Magnetization curves of an Ising model on the close-packed bilayer, with J₁, J₁′, J₂, J₃ and J₃′

The infinite close-packed bilayer consists of the integer points (x, y, z) with z = 0 or 1 and x − y ≡ z mod 3, with metric R² = x² + xy + y² + 2z². Each site has a spin σ = ±1, and H = Σ J σᵢσⱼ, counting each pair once, with couplings labelled by symmetry class.

class | R² | example | pairs per site
1 | 3 | (0,0,0) to (1,1,0), Δz = 0 | 3
1′ | 3 | (0,0,0) to (1,0,1), Δz = ±1 | 3/2
2 | 6 | (0,0,0) to (0,2,1) | 3/2
3 | 9 | (0,0,0) to (3,0,0), Δz = 0 | 3
3′ | 9 | (0,0,0) to (2,1,1), Δz = ±1 | 3

Bound the least energy per site E₀ at each magnetization M from 0 to 1, for (J₁, J₁′, J₂, J₃, J₃′) = (4, 3, −2, −1, 2), (8, 4, 3, 3, −1), (6, 2, −2, −3, 4), (10, −6, 8, −2, 5) and (4, 3, 1, 1, 1).

With spatial averages M = ⟨σ⟩ and C = ⟨σᵢσⱼ⟩, the energy per site is E = 3J₁C₁ + (3/2)J₁′C₁′ + (3/2)J₂C₂ + 3J₃C₃ + 3J₃′C₃′. An inequality that holds in every state of a small cluster can be averaged over all the cluster's symmetry images. That makes it a linear constraint on these moments in any configuration, periodic or not. Below, a, b, c, … are the values on a cluster's sites, in order, and brackets give the classes of their pairs. Coexisting domains of two structures attain the chord between their points (M, E). Kanamori's method proves a chord to be E₀ by writing E minus the chord as a sum of nonnegative terms.

For (4, 3, −2, −1, 2), E = 12C₁ + (9/2)C₁′ − 3C₂ − 3C₃ + 6C₃′. A search of periodic cells suggests these structures, with moments (M, C₁, C₁′, C₂, C₃, C₃′):
I: σ = −1 only where x + y ≡ 0 mod 2 (4-site cell); (0, −1/3, −1/3, 1, −1/3, −1/3); E = −19/2
II: σ = −1 only where y ≡ 0 mod 3 (6-site cell); (1/3, −1/3, 1/9, 1/9, 1, 1/9); E = −37/6
III: σ = −1 only at (0,0,0), (0,2,1), with periods (2,2,0), (−2,4,0) (8-site cell); (1/2, 0, 0, 1, 0, 0); E = −3
IV: σ = +1 everywhere; (1, 1, 1, 1, 1, 1); E = 33/2

On the triangle a (0,0,0), b (3,0,0), c (0,2,1) [ac in class 2; ab in 3; bc in 3′], ⟨(b+c−a)²⟩ = 3 − 2C₂ − 2C₃ + 2C₃′ ≥ 1, as the sum is odd, so L₁ = 1 − C₂ − C₃ + C₃′ ≥ 0.
On the right triangle a (0,0,0), b (3,0,0), c (1,0,1) [ac in 1′; bc in 2; ab in 3], (a−b+c)² ≥ 1 gives L₂ = 1 + C₁′ − C₂ − C₃ ≥ 0.
On (0,0,0), (1,1,0), (−1,2,0) [all pairs in class 1], (a+b+c)² ≥ 1 gives L₃ = 1 + 3C₁ ≥ 0.
On the tetrahedron a (0,0,0), b (1,1,0), c (−1,2,0), d (0,−1,1) [ab, ac, bc in 1; ad in 1′; bd, cd in 3′], ⟨(a+b+c+d−1)²⟩ = 5 − 8M + 6C₁ + 2C₁′ + 4C₃′ ≥ 1, so L₄ = 2 − 4M + 3C₁ + C₁′ + 2C₃′ ≥ 0.
Chord I–II is exact, as E − (10M − 19/2) = L₁ + 2L₂ + (3/2)L₃ + (5/2)L₄ ≥ 0.
On (0,0,0), (1,1,0) [in class 1], L₅ = ⟨(1−a)(1−b)⟩ = 1 − 2M + C₁ ≥ 0.
Chord II–III is exact, as E − (19M − 25/2) = L₁ + 2L₂ + (5/2)L₄ + (9/2)L₅ ≥ 0.
On (0,0,0), (2,1,1) [in class 3′], L₆ = ⟨(1−a)(1−b)⟩ = 1 − 2M + C₃′ ≥ 0.
On (0,0,0), (1,0,1) [in class 1′], L₇ = ⟨(1−a)(1−b)⟩ = 1 − 2M + C₁′ ≥ 0.
Chord III–IV is exact, as E − (39M − 45/2) = 3L₂ + 12L₅ + 6L₆ + (3/2)L₇ ≥ 0.

So in a field, with energy E − hM, M = 0 for 0 < h < 10, M = 1/3 for 10 < h < 19, M = 1/2 for 19 < h < 39 and M = 1 for h > 39. A linear program at fixed M also bounds E₀, starting from the range that the one-site moment leaves each term alone (Fréchet's inequalities). The table gives its bound at the M of I, II and III as larger clusters are admitted, and the worst gap there, relative to the 19/2 by which I beats a random arrangement with the same M, which has E = 0.

M | 0 | 1/3 | 1/2 | gap
each term alone (Fréchet) | −57/2 | −27/2 | −6 | 200%
plus L on ≤ 3 sites | −29/2 | −19/2 | −3 | 53%
plus L on ≤ 4 sites | −19/2 | −37/6 | −3 | 0

For (8, 4, 3, 3, −1), E = 24C₁ + 6C₁′ + (9/2)C₂ + 9C₃ − 3C₃′. The candidates are:
V: σ = −1 only where x + y + z ≡ 0 mod 2 (4-site cell); (0, −1/3, 1/3, −1, −1/3, 1/3); E = −29/2
VI: σ = −1 only where 4x − y ≡ 0, 1, 7, 12 mod 18 (12-site cell); (1/3, −1/9, 1/9, −1/3, −1/9, 4/9); E = −35/6
VII: σ = −1 only at (0,0,0), (1,0,1), with periods (2,2,0), (−2,4,0) (8-site cell); (1/2, 0, 1/3, 0, 0, 1/3); E = 1
VIII: σ = −1 only where 4x − y ≡ 0, 7 mod 18 (12-site cell); (2/3, 1/3, 1/3, 1/3, 1/3, 2/3); E = 25/2
IV: M = 1, E = 81/2

On (0,0,0), (0,2,1) [in class 2], L₈ = ⟨(1−a)(1−b)⟩ = 1 − 2M + C₂ ≥ 0.
On the centred triangle a (0,0,0), b (3,0,0), c (1,1,0), d (0,3,0) [ac, bc, cd in 1; ab, ad, bd in 3], ⟨(a+b+c+d−1)²⟩ = 5 − 8M + 6C₁ + 6C₃ ≥ 1, so L₉ = 2 − 4M + 3C₁ + 3C₃ ≥ 0.
On the rhombus a (2,−1,0), b (0,0,0), c (3,0,0), d (1,1,0) [ab, ac, ad, bd, cd in 1; bc in 3], ⟨(a+b+c+d−1)²⟩ = 5 − 8M + 10C₁ + 2C₃ ≥ 1, so L₁₀ = 2 − 4M + 5C₁ + C₃ ≥ 0.
On the sites of L₄, ⟨(a+b+c−d−1)²⟩ = 5 − 4M + 6C₁ − 2C₁′ − 4C₃′ ≥ 1, so L₁₁ = 2 − 2M + 3C₁ − C₁′ − 2C₃′ ≥ 0.
On the regular octahedron a (0,0,0), b (1,1,0), c (−1,2,0), d (1,0,1), e (−1,1,1), f (0,2,1) [ab, ac, bc, de, df, ef in 1; ad, ae, bd, bf, ce, cf in 1′; af, be, cd in 2], ⟨(a+b+c+d+e+f−1)²⟩ = 7 − 12M + 12C₁ + 12C₁′ + 6C₂ ≥ 1, so L₁₂ = 1 − 2M + 2C₁ + 2C₁′ + C₂ ≥ 0.
Chord V–VI is exact, as E − (26M − 29/2) = (3/4)L₈ + (11/4)L₉ + (3/4)L₁₀ + (3/2)L₁₁ + (15/4)L₁₂ ≥ 0.
On the sites of L₁₂, ⟨(a+b+c+d+e+f−3)²⟩ = 15 − 36M + 12C₁ + 12C₁′ + 6C₂ ≥ 1, so L₁₃ = 7 − 18M + 6C₁ + 6C₁′ + 3C₂ ≥ 0.
Chord VI–VII is exact, as E − (41M − 39/2) = (3/4)L₈ + (11/4)L₉ + (3/4)L₁₀ + (3/2)L₁₁ + (5/4)L₁₃ ≥ 0.
On (0,0,0), (3,0,0) [in class 3], L₁₄ = ⟨(1−a)(1−b)⟩ = 1 − 2M + C₃ ≥ 0.
Chord VII–VIII is exact, as E − (69M − 67/2) = 12L₅ + (3/4)L₈ + (3/2)L₁₁ + (5/4)L₁₃ + 9L₁₄ ≥ 0.
Chord VIII–IV is exact, as E − (84M − 87/2) = (39/2)L₅ + (15/2)L₇ + (9/2)L₈ + (3/2)L₁₁ + 9L₁₄ ≥ 0.
So M = 0 for 0 < h < 26, M = 1/3 for 26 < h < 41, M = 1/2 for 41 < h < 69, M = 2/3 for 69 < h < 84 and M = 1 for h > 84. At M = 0 the linear program's bound, with Fréchet's inequalities always kept, drops from −29/2 to −189/10 without L₉, −33/2 without L₁₁ and −39/2 without L₁₂. No other single L matters there.

For (6, 2, −2, −3, 4), E = 18C₁ + 3C₁′ − 3C₂ − 9C₃ + 12C₃′. The candidates are:
IX: σ = −1 only where 3x + z ≡ 0, 3, 7 mod 9 (6-site cell); (0, −1/3, −1/9, −1/9, 1, −1/9); E = −49/3
II: M = 1/3, E = −41/3
X: σ = −1 only where 3x + z ≡ 1 mod 9 (6-site cell); (2/3, 1/3, 1/3, 1/3, 1, 1/3); E = 1
IV: M = 1, E = 21

On a (0,0,0), b (0,3,0), c (1,0,1), d (−1,1,1), e (2,1,1) [cd, ce in 1; ac, ad in 1′; be in 2; ab, de in 3; ae, bc, bd in 3′], ⟨(b+c+d−a−e)²⟩ = 5 − 4C₁′ − 2C₂ − 4C₃ + 6C₃′ ≥ 1, so L₁₅ = 2 − 2C₁′ − C₂ − 2C₃ + 3C₃′ ≥ 0.
On a (0,0,0), b (1,1,0), c (−1,2,0), d (1,0,1), e (2,1,1), f (0,2,1) [ab, ac, bc, de, df, ef in 1; ad, bd, be, bf, cf in 1′; af, cd in 2; ae, ce in 3′], ⟨(a+b+c+d+e+f−1)²⟩ = 7 − 12M + 12C₁ + 10C₁′ + 4C₂ + 4C₃′ ≥ 1, so L₁₆ = 3 − 6M + 6C₁ + 5C₁′ + 2C₂ + 2C₃′ ≥ 0.
Chord IX–II is exact, as E − (8M − 49/3) = (13/3)L₁ + (10/3)L₃ + 3L₁₂ + (7/3)L₁₅ + (1/3)L₁₆ ≥ 0.
On the sites of L₁₆, ⟨(a+b+c+d+e+f−3)²⟩ = 15 − 36M + 12C₁ + 10C₁′ + 4C₂ + 4C₃′ ≥ 1, so L₁₇ = 7 − 18M + 6C₁ + 5C₁′ + 2C₂ + 2C₃′ ≥ 0.
Chord II–X is exact, as E − (44M − 85/3) = (13/3)L₁ + 10L₅ + L₁₃ + (7/3)L₁₅ + (1/3)L₁₇ ≥ 0.
Chord X–IV is exact, as E − (60M − 39) = 3L₂ + 18L₅ + 12L₆ + 6(1 − C₃) ≥ 0.
So M = 0 for 0 < h < 8, M = 1/3 for 8 < h < 44, M = 2/3 for 44 < h < 60 and M = 1 for h > 60. At M = 0 the linear program's bound drops from −49/3 to −19 without L₃, −21 without L₁₅ and −149/9 without L₁₆. No other single L matters there.

For (10, −6, 8, −2, 5), E = 30C₁ − 9C₁′ + 12C₂ − 6C₃ + 15C₃′. The candidates are:
XI: σ = −1 only where y ≡ 0, 1 mod 4 (8-site cell); (0, −1/3, 1/3, −1/3, 1/3, −1/3); E = −24
XII: σ = −1 only where x + y + 4z ≡ 0, 2, 5 mod 8 (16-site cell); (1/4, −1/3, 1/6, −1/6, 2/3, 0); E = −35/2
II: M = 1/3, E = −14
XIII: σ = −1 only where x + y + 4z ≡ 0, 3 mod 8 (16-site cell); (1/2, 0, 1/3, 0, 2/3, 1/6); E = −9/2
X: M = 2/3, E = 10
IV: M = 1, E = 42

On the rectangle a (2,−1,0), b (0,0,0), c (2,1,1), d (0,2,1) [ab, cd in 1; ac, bd in 2; ad, bc in 3′], ⟨(a+b+c+d−1)²⟩ = 5 − 8M + 4C₁ + 4C₂ + 4C₃′ ≥ 1, so L₁₈ = 1 − 2M + C₁ + C₂ + C₃′ ≥ 0.
On the regular tetrahedron a (2,−1,0), b (0,0,0), c (1,1,0), d (1,0,1) [ab, ac, bc in 1; ad, bd, cd in 1′], ⟨(a+b+c−d−1)²⟩ = 5 − 4M + 6C₁ − 6C₁′ ≥ 1, so L₁₉ = 2 − 2M + 3C₁ − 3C₁′ ≥ 0.
On a (0,0,0), b (−2,1,0), c (1,1,0), d (−1,2,0), e (0,3,0), f (1,0,1), g (0,2,1), add these lines, whose means follow the arrows:
  −(b + d + e + f) → −4M
  ab + bd + ce + de − ac → 3C₁
  −(cg + eg) → −2C₁′
  ag + df → 2C₂
  −(ae + bc) → −2C₃
  bf + bg + ef → 3C₃′
Over 2⁷ states the least sum is −4, so L₂₀ = 4 − 4M + 3C₁ − 2C₁′ + 2C₂ − 2C₃ + 3C₃′ ≥ 0.
Chord XI–XII is exact, as E − (26M − 24) = 4L₃ + 6L₁₈ + L₁₉ + 3L₂₀ ≥ 0.
On the octahedron a (2,−1,0), b (0,0,0), c (1,1,0), d (1,0,1), e (2,1,1), f (0,2,1), add:
  −(c + d) − 2(a + b + e + f) → −10M
  ab + ac + bc + de + df + ef → 6C₁
  −cd → −C₁′
  ae + bf → 2C₂
  af + be → 2C₃′
Over 2⁶ states the least sum is −5, so L₂₁ = 5 − 10M + 6C₁ − C₁′ + 2C₂ + 2C₃′ ≥ 0.
Chord XII–II is exact, as E − (42M − 28) = L₃ + 3L₂₀ + 3L₂₁ ≥ 0.
On the sites of L₂, (b+c−a)² ≥ 1 gives L₂₂ = 1 − C₁′ + C₂ − C₃ ≥ 0.
On the tetrahedron a (0,0,0), b (0,3,0), c (1,0,1), d (−1,1,1) [cd in 1; ac, ad in 1′; ab in 3; bc, bd in 3′], ⟨(b+c+d−a−1)²⟩ = 5 − 4M + 2C₁ − 4C₁′ − 2C₃ + 4C₃′ ≥ 1, so L₂₃ = 2 − 2M + C₁ − 2C₁′ − C₃ + 2C₃′ ≥ 0.
Chord II–XIII is exact, as E − (57M − 33) = (3/4)L₁₇ + (15/4)L₂₁ + 3L₂₂ + 3L₂₃ ≥ 0.
On a (0,0,0), b (1,1,0), c (−1,2,0), d (0,3,0), e (1,0,1), f (−1,1,1), g (2,1,1), k (0,2,1), add:
  −2(a + f) − 4(b + c + d + e + g + k) → −28M
  ac + bc + bd + cd + ef + eg + ek + gk → 8C₁
  be + bg + bk + ck + dk − af → 4C₁′
  ak + bf + ce + dg → 4C₂
  ag + cg + de + df → 4C₃′
Over 2⁸ states the least sum is −12, so L₂₄ = 3 − 7M + 2C₁ + C₁′ + C₂ + C₃′ ≥ 0.
Chord XIII–X is exact, as E − (87M − 48) = 18L₅ + 9L₈ + 6L₂₃ + 3L₂₄ ≥ 0.
Chord X–IV is exact, as E − (96M − 54) = 27L₅ + 9L₆ + 9L₈ + 3L₂₂ + 3L₂₃ ≥ 0.
So M = 0 for 0 < h < 26, M = 1/4 for 26 < h < 42, M = 1/3 for 42 < h < 57, M = 1/2 for 57 < h < 87, M = 2/3 for 87 < h < 96 and M = 1 for h > 96. At M = 0 the linear program's bound drops from −24 to −232/9 without L₃ and −28 without L₁₈. No other single L matters there.

For (4, 3, 1, 1, 1), E = 12C₁ + (9/2)C₁′ + (3/2)C₂ + 3C₃ + 3C₃′. The candidates are:
I: M = 0, E = −6
XIV: σ = −1 only at (0,0,0), (2,1,1), (0,2,1), with periods (2,2,0), (−2,4,0) (8-site cell); (1/4, −1/6, −1/6, 1/2, −1/6, −1/6); E = −3
III: M = 1/2, E = 3/2
XV: σ = −1 only at (1,0,1), with periods (2,2,0), (−2,4,0) (8-site cell); (3/4, 1/2, 1/2, 1/2, 1/2, 1/2); E = 12
IV: M = 1, E = 24

On the sites of L₁₉, ⟨(a+b+c+d−1)²⟩ = 5 − 8M + 6C₁ + 6C₁′ ≥ 1, so L₂₅ = 2 − 4M + 3C₁ + 3C₁′ ≥ 0.
On the sites of L₂₄, add:
  −(a + b + c + d + e + f + g + k) → −8M
  ab + ac + bc + bd + cd + ef + eg + ek + fk + gk → 10C₁
  ae + af + be + bg + bk + cf + ck + dk → 8C₁′
  ak + bf + ce + dg → 4C₂
  ad + fg → 2C₃
  ag + cg + de + df → 4C₃′
Over 2⁸ states the least sum is −4, so L₂₆ = 2 − 4M + 5C₁ + 4C₁′ + 2C₂ + C₃ + 2C₃′ ≥ 0.
Chord I–XIV is exact, as E − (12M − 6) = (3/4)L₄ + (1/2)L₉ + (3/4)L₁₀ + (1/4)L₂₅ + (3/4)L₂₆ ≥ 0.
On the sites of L₂₄, add:
  −3(a + b + c + d + e + f + g + k) → −24M
  ab + ac + bc + bd + cd + ef + eg + ek + fk + gk → 10C₁
  ae + af + be + bg + bk + cf + ck + dk → 8C₁′
  ak + bf + ce + dg → 4C₂
  ad + fg → 2C₃
  ag + cg + de + df → 4C₃′
Over 2⁸ states the least sum is −8, so L₂₇ = 4 − 12M + 5C₁ + 4C₁′ + 2C₂ + C₃ + 2C₃′ ≥ 0.
Chord XIV–III is exact, as E − (18M − 15/2) = (3/4)L₄ + (1/2)L₉ + (3/4)L₁₀ + (1/4)L₂₅ + (3/4)L₂₇ ≥ 0.
On the sites of L₂₄, add:
  −5(a + b + c + d + e + f + g + k) → −40M
  ab + ac + bc + bd + cd + ef + eg + ek + fk + gk → 10C₁
  ae + af + be + bg + bk + cf + ck + dk → 8C₁′
  ak + bf + ce + dg → 4C₂
  ad + fg → 2C₃
  ag + cg + de + df → 4C₃′
Over 2⁸ states the least sum is −16, so L₂₈ = 8 − 20M + 5C₁ + 4C₁′ + 2C₂ + C₃ + 2C₃′ ≥ 0.
Chord III–XV is exact, as E − (42M − 39/2) = (33/4)L₅ + (3/2)L₆ + (3/2)L₇ + (9/4)L₁₄ + (3/4)L₂₈ ≥ 0.
Chord XV–IV is exact, as E − (48M − 24) = 12L₅ + 3L₆ + (9/2)L₇ + (3/2)L₈ + 3L₁₄ ≥ 0.
So M = 0 for 0 < h < 12, M = 1/4 for 12 < h < 18, M = 1/2 for 18 < h < 42, M = 3/4 for 42 < h < 48 and M = 1 for h > 48. At M = 0 the linear program's bound drops from −6 to −33/5 without L₉ and −13/2 without L₂₆. No other single L matters there.

The searches whose results were kept took 0.6 s, with candidate clusters and inequalities already listed.